The scattering parameter of the potential sech(r)/r in four dimensions, ℓ = 0, bounded by its Born series

In the continuum in four dimensions, H = −∇² + g v(r) (ħ = 1, mass ½), with v(r) = sech(r)/r. At zero energy and ℓ = 0 the radial function R approaches 1 − a/r². How tightly do N Born terms confine a at g = −2.2 and g = 15, and what changes with ℓ = 1?

Bounds are rounded outwards (lower ones down, upper ones up), as is the limit on the eigenvalues x, but coefficients in formulas go to the nearest. Percentages, except shares of μ, come from the printed numbers.

In the Born series a = m₀g − m₁g² + m₂g³ − …, each order inserts v and the zero-energy Green function 1/(2 max(r, s)²) once more. Piecewise Taylor polynomials enclose these nested integrals in 0.6 s:

m₀ = ∫ r³ v dr/2 ≈ 1.937892
m₁ ≈ 0.4364646, m₂ ≈ 0.1381591, m₃ ≈ 0.04742892, m₄ ≈ 0.01669259, m₅ ≈ 0.005924997, m₆ ≈ 0.002109457

These are moments of a positive measure μ on the eigenvalues x of the Birman–Schwinger kernel K = √v (−∇²)⁻¹ √v, and a = ∫ g dμ/(1 + gx). Here Tr K ≈ 0.78540 and Tr K² ≈ 0.15424, which exceeds each x², so 0 < x < 1/2.5. For g > −2.5, Jensen's inequality for dμ shows that 1.93789g/(1 + 0.225226g) is below a for repulsion and above it for attraction. For x dμ it gives a ≤ 1.93789g − 0.436465g²/(1 + 0.316541g). For (1 − 2.5x)dμ, whose mean is (m₁ − 2.5m₂)/(m₀ − 2.5m₁) ≈ 0.107551, it gives a ≥ 1.15812g/(1 + 0.107551g) + 0.779768g/(1 + 2g/5). With m₀m₂ − m₁² ≈ 0.077236, m₀m₃ − m₁m₂ ≈ 0.031611 and m₁m₃ − m₂² ≈ 0.0016131, the two-point Gauss rule sharpens the first formula to (1.93789g + 0.356660g²)/(1 + 0.409272g + 0.0208853g²). Decimals are shown rounded, while these formulas, the Born sums and the bounds use unrounded ones. The tables use such rules for N moments, fixing nodes at the ends of the range as needed (Radau, Lobatto), and gaps are relative to a as found by direct integration.

At g = −2.2 the sector has no bound state, since 2.2 < 2.5:
N | Born sum | lower | upper | gap
1 | −4.263 | −35.6 | −4.2 | 243%
2 | −6.376 | −21.9 | −8.4 | 104%
3 | −7.847 | −17.7 | −11.2 | 50%
4 | −8.958 | −15.8 | −12.64 | 24%
5 | −9.818 | −14.0 | −12.893 | 8.6%
6 | −10.49 | −13.14 | −12.9288 | 1.6%
7 | −11.02 | −12.949 | −12.93142 | 0.14%
Direct integration (uncertified) gives −12.93162, so the four-term sum misses by 31% and the Gauss rule by 2.3%.

At g = 15 the series diverges, its radius being below m₀/m₁ ≈ 4.440:
N | Born sum | lower | upper | gap
1 | 29.07 | 4.15 | 29.1 | 257%
2 | −69.14 | 6.63 | 15.04 | 87%
3 | 397.2 | 8.31 | 11.99 | 38%
4 | −2004 | 9.23 | 10.89 | 17%
5 | 10670 | 9.38 | 9.92 | 5.6%
6 | −56820 | 9.675 | 9.86 | 1.9%
7 | 303600 | 9.685 | 9.726 | 0.42%
Direct integration (uncertified) gives 9.715, so the upper bound has 71% of the slack at N = 4.

With ℓ = 1, R approaches r − a/r³:
m₀ = ∫ r⁵ v dr/4 ≈ 11.95389
m₁ ≈ 0.3612801, m₂ ≈ 0.02627539, m₃ ≈ 0.002493127
Now Tr K ≈ 0.39270 and Tr K² ≈ 0.020890, so 0 < x < 1/6.9. For g > −6.9, 10.8906g/(1 + 0.0190232g) + 1.06334g/(1 + 10g/69) ≤ a ≤ 11.9539g − 0.361280g²/(1 + 0.0727286g). At g = −2.2 that is −28.441 ≤ a ≤ −28.380, around the integrated −28.4033, a gap of 0.21% instead of 50%. The Gauss rule (11.9539g + 0.961275g²)/(1 + 0.110638g + 0.00114573g²) gives a ≤ −28.4015. Numerically, the largest x is 1/8.620 instead of 1/2.804, and its share of μ 11% instead of 53%.